Confining the equilibrium size of ¹Σg⁺ in two electrons on six charges 1/3 (line)

Two electrons move in the continuum around fixed point charges: X(1), X(2), X(3), X(4), X(5) and X(6) lie on a line in that order, with spacing R. In atomic units Ĥ = h₁ + h₂ + 1/r₁₂ + C/R, with h = −∇²/2 − (1/3)/r_X(1) − (1/3)/r_X(2) − (1/3)/r_X(3) − (1/3)/r_X(4) − (1/3)/r_X(5) − (1/3)/r_X(6). Here C/R is the centres' exact repulsion, so C is 5·(1/9)/1 + 4·(1/9)/2 + 3·(1/9)/3 + 2·(1/9)/4 + (1/9)/5 ≈ 0.967. The point group is D∞h, of whose rotations about the z axis only multiples of 45° are used to sort the states. E(R) is the lowest level in ¹Σg⁺ (totally symmetric). Where is its minimum, with the shape held fixed?

Bounds are rounded outwards (lower ones down, upper ones up), C is rounded down in the bound for small R, and each chord's constant term comes from its rounded slope. Gaps and percentages come from the printed numbers, and the gaps are rounded up.

At each size, h is replaced by certified lower bounds on its levels, and 1/r₁₂ by the smaller (Q r₁₂ Q)⁻¹ on a set Q of orbital pairs. That is Bazley's lower bound on E, and it also gives a ρ below the next level. A normalized ψ of K correlated Gaussians gives the upper bound λ, with residual r = (Ĥ − λ)ψ. For a shift c that makes Ĥ + c positive, (Ĥ − E)(Ĥ − ρ)/(Ĥ + c) ≥ 0. This weighted form of Temple's inequality puts E within the gap μ(ρ + c)/(ρ − λ) of λ, for a certified μ ≥ ⟨r|(Ĥ + c)⁻¹|r⟩, rounded up far enough to cover the rounding of λ. An uncertified scan with a small basis locates the well and guides the choice of sizes. At R = 1.84, where ρ = −0.196 and c = 1.035:

K | λ | weighted gap
8 | −0.3364 | 0.00728·0.839/0.1404 ≤ 0.0436
16 | −0.3388 | 0.00185·0.839/0.1428 ≤ 0.0109
32 | −0.33946 | 0.000341·0.839/0.14346 ≤ 0.00200
64 | −0.339573 | 5.33×10⁻⁵·0.839/0.143573 ≤ 0.000312
128 | −0.3395892 | 5.10×10⁻⁶·0.839/0.1435892 ≤ 0.0000298
256 | −0.33959078 | 5.51×10⁻⁷·0.839/0.14359078 ≤ 0.00000322

The well's lowest upper bound is U = −0.33959078, at R = 1.84. Other sizes, each with its own c, can do with fewer Gaussians where they lie well above that:

R | Bazley | ρ | K | λ | weighted gap | best lower bound L | seconds
0.8 | −0.1940 | 0.101 | 8 | −0.1792 | 0.00674·1.703/0.2802 ≤ 0.0410 | −0.1940 | 15
1.45 | −0.3361 | −0.158 | 64 | −0.331059 | 4.20×10⁻⁵·1.146/0.173059 ≤ 0.000279 | −0.331338 | 22
1.72 | −0.3423 | −0.184 | 128 | −0.3389891 | 4.41×10⁻⁶·0.874/0.1549891 ≤ 0.0000249 | −0.3390140 | 43
1.805 | −0.3423 | −0.193 | 256 | −0.33954620 | 5.13×10⁻⁷·0.852/0.14654620 ≤ 0.00000299 | −0.33954919 | 130
1.827 | −0.3423 | −0.195 | 256 | −0.33958561 | 4.81×10⁻⁷·0.836/0.14458561 ≤ 0.00000279 | −0.33958840 | 130
1.84 | −0.3423 | −0.196 | 256 | −0.33959078 | 5.51×10⁻⁷·0.839/0.14359078 ≤ 0.00000322 | −0.33959400 | 130
1.85 | −0.3423 | −0.197 | 256 | −0.33958600 | 5.26×10⁻⁷·0.841/0.14258600 ≤ 0.00000311 | −0.33958911 | 140
1.87 | −0.3422 | −0.200 | 256 | −0.33955440 | 4.82×10⁻⁷·0.824/0.13955440 ≤ 0.00000285 | −0.33955725 | 120
1.95 | −0.3416 | −0.206 | 128 | −0.3391591 | 5.30×10⁻⁶·0.799/0.1331591 ≤ 0.0000319 | −0.3391910 | 38
2.25 | −0.3366 | −0.220 | 64 | −0.334926 | 5.49×10⁻⁵·0.731/0.114926 ≤ 0.000350 | −0.335276 | 20
3.5 | −0.3032 | −0.227 | 8 | −0.3000 | 0.00593·0.557/0.0730 ≤ 0.0453 | −0.3032 | 14
7.5 | −0.2243 | −0.198 | 8 | −0.2194 | 0.00358·0.494/0.0214 ≤ 0.0827 | −0.2243 | 13
16 | −0.1625 | −0.163 | 8 | −0.1586 | no bound | −0.1625 | 22

Scaling lengths by R turns R²Ĥ into a kinetic energy plus R times a fixed potential, so R²E is concave and lies above its chords. Between sizes a and b, R²(E − U) is therefore at least its own chord less |U|(R − a)(b − R). Give each size with L > U the reach w = R√((L − U)/|U|), rounded down. By Cauchy–Schwarz, E stays above U between two sizes whose reaches add up to more than the step between them:

R | L − U | w | w + next w, against the step
0.8 | 0.14559078 | 0.523 | 0.749 > 0.65
1.45 | 0.00825278 | 0.226 | 0.2968 > 0.27
1.72 | 0.00057678 | 0.0708 | 0.0907 > 0.085
1.805 | 0.00004159 | 0.0199 | 0.02473 > 0.022
1.827 | 0.00000238 | 0.00483 | —
1.84 | −0.00000322 | no reach | —
1.85 | 0.00000167 | 0.0041 | 0.0226 > 0.02
1.87 | 0.00003353 | 0.0185 | 0.0854 > 0.08
1.95 | 0.00039978 | 0.0669 | 0.3199 > 0.3
2.25 | 0.00431478 | 0.253 | 1.393 > 1.25
3.5 | 0.03639078 | 1.14 | 5.5 > 4
7.5 | 0.11529078 | 4.36 | 15.86 > 8.5
16 | 0.17709078 | 11.5 | —

For small R, uniting the centres and dropping the electrons' repulsion (1s², charge 2) gives E ≥ −4 + 0.9666/R, which is at least 0.83 up to R = 0.2. Its reach there is 0.371, and 0.894 > 0.6 joins it to R = 0.8. For large R, the lowest level of h is above −0.1269 at R = 16 and never falls on stretching (Lieb and Simon), so from there on E ≥ −0.2538 > U. Over all R, then, E is lowest between R = 1.827 and 1.85 (±0.63%). The chords there, rounded down to R²E ≥ 1.14425206 − 1.24672908R and 1.15289855 − 1.25142826R, keep E above −0.3395960 and −0.3395947, so that minimum is in [−0.3395960, −0.33959078]. The minimum is between 0.22847966 and 0.2284849 below separated centres with one 1s electron on a charge 1/3 and one 1s electron on another charge 1/3 (−1/18 − 1/18 = −1/9), a depth known to ±0.0011%. Other ways of breaking up, or of changing shape, may lie lower. Bazley's bounds alone first exceed U at R = 1.45 and 2.25, going outwards.